Closed-form bounds for hexa-peri-hexabenzocoronene in the Hubbard model

The molecule is C₄₂H₁₈, with the SMILES c1cc2c3cccc4c5cccc6c7cccc8c9cccc%10c%11cccc%12c(c1)c2c1c(c34)c(c56)c(c78)c(c%109)c1c%12%11. Its 42 carbons, numbered in that order, have one π orbital each, and the 54 bonds are 1–2–…–30, 31–32–33–34, 35–36, 37–38, 39–40, 41–42, 1–30, 3–31, 4–34, 8–34, 9–36, 13–36, 14–38, 18–38, 19–40, 23–40, 24–42, 28–42, 29–31, 32–41, 33–35, 35–37, 37–39 and 39–41. The Hamiltonian is H = −t Σ hᵢⱼ + U Σ nᵢ↑nᵢ↓, where hᵢⱼ = Σσ (c†ᵢσ cⱼσ + h.c.) hops along a bond. Here t = 1 and U = 1, so energies are in units of t.

We bracket E₀, the lowest energy of this finite lattice model with 42 π electrons, from the bond graph and its spectrum. Working figures are rounded, while bounds come from interval arithmetic.

Bounds are rounded outwards (lower ones down, upper ones up), and working figures to the nearest. Gaps and percentages come from the printed bounds.

The graph is bipartite, with the 21 atoms 1, 3, 5, 7, 9, 11, 13, 15, 17, 19, 21, 23, 25, 27, 29, 32, 34, 35, 38, 39 and 42 on one sublattice and 21 on the other, so by Lieb's theorem the ground state has spin 0. Its adjacency matrix A has no zero eigenvalues, and the eigenvalues are ±x, with x = 2.79129, 2.48685 (twice), 2.11839 (twice), 2, 1.79129, 1.61803, 1.51484 (twice), 1.34807 (twice), 1 (six times), 0.61803 and 0.46477 (twice). Dropping the repulsion gives E₀ ≥ −2Σx ≥ −61.369.

Langer and Mattis's bound splits H − 10.5 by spin, into two copies of Tσ + 0.25Σsᵢ(nᵢσ − ½), where Tσ is one spin's hopping and sᵢ = 2nᵢ,−σ − 1 = ±1 is conserved. With s the diagonal matrix of those signs, each is at least −½tr√(A² + 0.0625 − 0.25(As + sA)). Changing sign on one sublattice reverses only the last term, so by concavity it can be dropped:
E₀ ≥ 10.5 − tr√(A² + 0.0625) ≈ 10.5 − 2(2.80246 + 2×2.49938 + 2×2.13309 + 2.01556 + 1.80865 + 1.63723 + 2×1.53533 + 2×1.37106 + 6×1.03078 + 0.66668 + 2×0.52774) = −51.99692, and the certified bound is E₀ ≥ −51.997.

Counting closed walks avoids the eigenvalues. From tr A² = 108, Jensen's inequality gives E₀ ≥ 10.5 − 42√(18/7 + 0.0625) ≥ −57.664. The graph has 54 bonds, 90 two-bond paths, 156 three-bond paths, 24 three-armed stars and 13 6-cycles, so tr A⁴ = 2×54 + 4×90 = 468 and tr A⁶ = 2×54 + 12×90 + 6×156 + 12×24 + 12×13 = 2568. The Gauss rule with these moments of y = x² has nodes at the roots of 111y² − 796y + 810, 1.2278 and 5.9434, with weights 30.0328 and 11.9672. It can only overestimate √(y + 0.0625), whose fourth derivative is negative, so E₀ ≥ −52.943, which recovers 83% of the 5.667 that Jensen lost.

From above, the free determinant has double occupancy 1/4 on each atom, so E₀ ≤ 10.5 − 2Σx ≤ −50.868.

The free determinant Φ can also be mixed with Σ(nᵢ↑ − ½)(nᵢ↓ − ½)Φ. Φ's bond orders pᵢⱼ = (sign A)ᵢⱼ are 0.667 (1–2), 0.613 (2–3), 0.431 (3–4), 0.547 (3–31), 0.488 (31–32) and 0.542 (32–33) up to symmetry. Before rounding, they have Σp⁴ = 6.3418 over all pairs and Σp³ = 10.4151 over bonds. By Wick's theorem the new state has norm² v = (42 + 2×6.3418)/16 = 3.4177, and lies (61.3690 + 2×10.4151)/(4v) = 6.0128 above Φ. This two-state mixture has about −50.8690 + 3.0064 − √(3.0064² + v), and gives E₀ ≤ −51.391.

With the two-state mixture, −51.997 ≤ E₀ ≤ −51.391, a gap of 1.2% of that state's binding energy from separate atoms. Redoing the closed-form constructions at other U gives:

U | E₀ ≥ | ≤ free determinant | ≤ two-state mixture | gap to the best of these
0.25 | −58.817 | −58.743 | −58.779 | 0.065%
0.5 | −56.407 | −56.118 | −56.257 | 0.27%
2 | −44.623 | −40.368 | −42.127 | 5.9%
3 | −38.788 | −29.868 | −33.171 | 17%
4 | −34.109 | −19.368 | −24.345 | 40%